A sum of squares for the cluster model in a field on an open chain of four sites

Each site has a spin ½ with Pauli matrices X, Y, Z, and a string is a product of these. Enclose the lowest eigenvalue E₀ of
  (a) H = −X₁Z₂ − Z₁X₂Z₃ − Z₂X₃Z₄ − Z₃X₄ − Y₁ − Y₂ − Y₃ − Y₄
  (b) H = −X₁Z₂ − Z₁X₂Z₃ − Z₂X₃Z₄ − Z₃X₄ − 3Y₁ − 3Y₂ − 3Y₃ − 3Y₄

Bounds are rounded outwards (lower ones down, upper ones up). Unless stated otherwise, percentages come from the rounded numbers as printed.

(a) Giving each term its own lowest eigenvalue, E₀ ≥ −8. The aim is to write the energy as a constant plus squares A†A, whose means cannot be negative. H is unchanged by the site permutation (1 4)(2 3). Average the ground state over the group that this generates, and write ≃ between operators that then have equal means. Then H ≃ −2X₁Z₂ − 2Z₁X₂Z₃ − 2Y₁ − 2Y₂. In A†A, two strings with real coefficients leave a cross term only if they commute, and a relative factor i reverses that. Take
  A₁ = 3Z₃ + 2iZ₂X₃Y₄ − 2Y₁Y₂Z₃
    A₁†A₁ = 17 − 12Z₂Y₃Y₄ − 12Y₁Y₂ ≃ 17 − 12Y₁Y₂Z₃ − 12Y₁Y₂
  A₂ = 8 − 3Z₂X₃Z₄ − 3Z₃X₄ − 3Y₃ − 3Y₄
    A₂² = 100 − 48Z₂X₃Z₄ − 48Z₃X₄ − 48Y₃ − 48Y₄ + 18Z₂Y₃Y₄ + 18Y₃Y₄ ≃ 100 − 48Z₁X₂Z₃ − 48X₁Z₂ − 48Y₂ − 48Y₁ + 18Y₁Y₂Z₃ + 18Y₁Y₂
Let W = 3A₁†A₁ + 2A₂², and compare it with the energy term by term:
operator | coefficient in W | in 48H
X₁Z₂ | 2·(−48) = −96 | −96
Z₁X₂Z₃ | 2·(−48) = −96 | −96
Y₁ | 2·(−48) = −96 | −96
Y₂ | 2·(−48) = −96 | −96
Y₁Y₂Z₃ | 3·(−12) + 2·18 = 0 | 0
Y₁Y₂ | 3·(−12) + 2·18 = 0 | 0
1 | 3·17 + 2·100 = 251 | 0
So 48H ≃ W − 251. As ⟨W⟩ ≥ 0, E₀ ≥ −251/48 ≥ −5.2292.

For an upper bound, start from the state with Y₁ = Y₂ = Y₃ = Y₄ = 1. With c = cos θ and s = sin θ, U = exp(iθG/2) has U†PU = cP + i·sPG if P anticommutes with G. Apply U in turn for
  G = Z₃Z₄, c₁ = 15/17, s₁ = 8/17
  G = Z₁Z₂, c₂ = 15/17, s₂ = 8/17
  G = X₂X₃Z₄, c₃ = 24/25, s₃ = −7/25
  G = X₁X₂Z₃, c₄ = 24/25, s₄ = −7/25
Only products of the fixed strings have nonzero means in the starting state, so ⟨X₁Z₂⟩ = s₂c₃c₄ = 4608/10625, ⟨Z₁X₂Z₃⟩ = −c₂s₄ = 21/85, ⟨Z₂X₃Z₄⟩ = −c₂s₃ = 21/85, ⟨Z₃X₄⟩ = s₁ = 8/17, ⟨Y₁⟩ = c₂c₄ = 72/85, ⟨Y₂⟩ = c₂c₃c₄ = 1728/2125, ⟨Y₃⟩ = c₁c₃c₄ = 1728/2125, ⟨Y₄⟩ = c₁c₃ = 72/85. This gives ⟨H⟩ = −4608/10625 − 21/85 − 21/85 − 8/17 − 72/85 − 1728/2125 − 1728/2125 − 72/85 ≤ −4.7188.

Hence −5.2292 ≤ E₀ ≤ −4.7188, a gap of 11% of the trial energy's depth below the spectrum's mean (at 0). Numerically (uncertified) E₀ ≈ −5.0487, so the upper bound has 65% of the slack. Of the unrounded lower bound's slack in the ground state, in shares rounded to add up, the squares in turn hold 33%, 67%.

(b) Term by term, E₀ ≥ −16. Average as before. Then H ≃ −2X₁Z₂ − 2Z₁X₂Z₃ − 6Y₁ − 6Y₂. Take
  A₁ = 8Z₂ + iY₁X₂Z₃ − 8Z₂Y₃Y₄
    A₁†A₁ = 129 − 16Y₁Y₂Z₃ − 128Y₃Y₄ ≃ 129 − 16Y₁Y₂Z₃ − 128Y₁Y₂
  A₂ = 6 − X₁Z₂ − Z₁X₂Z₃ − 3Y₁ − 3Y₂
    A₂² = 56 − 12X₁Z₂ − 12Z₁X₂Z₃ − 36Y₁ − 36Y₂ + 2Y₁Y₂Z₃ + 18Y₁Y₂
Let W = A₁†A₁ + 8A₂²:
operator | in W | in 48H
X₁Z₂ | 8·(−12) = −96 | −96
Z₁X₂Z₃ | 8·(−12) = −96 | −96
Y₁ | 8·(−36) = −288 | −288
Y₂ | 8·(−36) = −288 | −288
Y₁Y₂Z₃ | −16 + 8·2 = 0 | 0
Y₁Y₂ | −128 + 8·18 = 16 | 0
1 | 129 + 8·56 = 577 | 0
So 48H ≃ W − 577 − 16Y₁Y₂. As ⟨W⟩ ≥ 0 and no string's mean exceeds 1 in size, E₀ ≥ (−577 − 16)/48 = −593/48 ≥ −12.3542.

For an upper bound, take these blocks side by side (unnormalized, with Z = 1 on ↑):
  5|↑↑⟩ + (1 + 5i)|↑↓⟩ + (1 + 5i)|↓↑⟩ − 5|↓↓⟩ on sites 1 and 2, with ⟨Y₁⟩ = ⟨Y₂⟩ = 50/51, ⟨Z₂⟩ = 0, ⟨X₁Z₂⟩ = ⟨Z₁X₂⟩ = 10/51
  5|↑↑⟩ + (1 + 5i)|↑↓⟩ + (1 + 5i)|↓↑⟩ − 5|↓↓⟩ on sites 3 and 4, with ⟨Y₃⟩ = ⟨Y₄⟩ = 50/51, ⟨Z₃⟩ = 0, ⟨X₃Z₄⟩ = ⟨Z₃X₄⟩ = 10/51
A term's mean is the product of its parts' means in the blocks. This gives ⟨H⟩ = −10/51 − 10/51 − 3·(50/51) − 3·(50/51) − 3·(50/51) − 3·(50/51) = −620/51 ≤ −12.1568.

Hence −12.3542 ≤ E₀ ≤ −12.1568, a gap of 1.6% of the trial energy's depth below the spectrum's mean (at 0). Numerically E₀ ≈ −12.2834, so the upper bound has 64% of the slack. The squares hold 32%, 64%, and the leftover terms 4%.